A ring of 23 squares around 2/5 of a flux quantum

· · A B C · · ·
D E F G H I J ·
K L ○ ○ ○ ○ M N
O P Q R S T U ·
V W · · · · · ·

A flux f = 2/5 threads the hole ○, and the lettered unit squares are field-free, with Neumann walls. Bound the lowest eigenvalue λ₁ of the continuum magnetic Laplacian.

Bounds, including those on the difference between two levels, are rounded outwards (lower ones down, upper ones up). Gaps and that difference come from the printed bounds.

For an upper bound, let ψ have constant modulus, and let its phase change only across the strips from the hole to the outside: I, Q, R, S and T of length 1; AF, BG, CH, KL and MN of length 2. They add like resistors, to Σ1/length = 15/2, so λ₁ ≤ (4π/5)²/(23×15/2) ≤ 0.0367.

From below, split ψ into its means on the squares and a remainder, which costs at least π². That gives 1/λ₁ ≤ 1/a + 1/π², where a is the lowest level of the squares' graph Laplacian, with the phase 4π/5 on PQ. Less 0.0199, that matrix has these Gaussian pivots:

square | neighbours | diagonal | pivot
A | B F | 1.9801 | 1.980
B | A C G | 2.9801 | 2.475
C | B H | 1.9801 | 1.576
D | E K | 1.9801 | 1.980
E | D F L | 2.9801 | 2.475
F | A E G | 2.9801 | 1.942
G | B F H | 2.9801 | 1.660
H | C G I | 2.9801 | 1.255
I | H J | 1.9801 | 1.183
J | I M | 1.9801 | 1.135
K | D L O | 2.9801 | 2.315
L | E K P | 2.9801 | 1.603
M | J N U | 2.9801 | 2.076
N | M | 0.9801 | 0.498
O | K P V | 2.9801 | 2.338
P | L O Q W | 3.9801 | 2.547
Q | P R | 1.9801 | 1.588
R | Q S | 1.9801 | 1.350
S | R T | 1.9801 | 1.239
T | S U | 1.9801 | 1.173
U | M T | 1.9801 | 0.195
V | O W | 1.9801 | 1.339
W | P V | 1.9801 | 0.0018

All 23 are positive, so a > 0.0199 and λ₁ ≥ 0.0198. On Crouzeix–Raviart triangles of diameter h:

h | edges | Liu's bound | linear Ritz | gap/Ritz | time
1 | 156 | 0.0215 | 0.0259 | 17% | 30 ms
1/2 | 588 | 0.0227 | 0.0245 | 7.3% | 50 ms
1/4 | 2280 | 0.02322 | 0.02392 | 2.9% | 90 ms
1/8 | 8976 | 0.02342 | 0.02370 | 1.2% | 0.4 s

Given Liu's bound on a higher level, Lehmann–Goerisch with quartic elements encloses two.

f | graph bound | given | λ₁ | λ₂ | strips' bound
1/16 | 0.000529 | λ₃ ≥ 0.195 | 0.0006265 to 0.0006266 | 0.1295 to 0.1296 | π²/11040 ≤ 0.000894
1/8 | 0.00210 | λ₃ ≥ 0.207 | 0.002497 to 0.002498 | 0.1188 to 0.1189 | π²/2760 ≤ 0.00358
1/4 | 0.00831 | λ₃ ≥ 0.237 | 0.009831 to 0.009832 | 0.09280 to 0.09281 | π²/690 ≤ 0.0144
3/8 | 0.0178 | λ₃ ≥ 0.263 | 0.02111 to 0.02112 | 0.06877 to 0.06879 | 3π²/920 ≤ 0.0322
2/5 | 0.0198 | λ₃ ≥ 0.267 | 0.02356 to 0.02357 | 0.06475 to 0.06476 | 32π²/8625 ≤ 0.0367
7/16 | 0.0228 | λ₃ ≥ 0.271 | 0.02695 to 0.02696 | 0.05964 to 0.05965 | 49π²/11040 ≤ 0.0439
1/2 | 0.0253 | λ₃ ≥ 0.274 | 0.02985 to 0.02987 | 0.05563 to 0.05564 | 2π²/345 ≤ 0.0573

At f = 1/2 they avoid crossing by 0.0257 to 0.0258, and the lower quartic state has these probabilities, in percent and uncertified:

  ·   · 6.3 5.8 5.2   ·   ·   ·
7.0 6.8 6.4 5.7 4.6 2.9 1.6   ·
6.9 6.5   ○   ○   ○   ○ 0.7 0.7
6.7 6.0 4.2 2.1 0.7 0.1 0.1   ·
6.7 6.3   ·   ·   ·   ·   ·   ·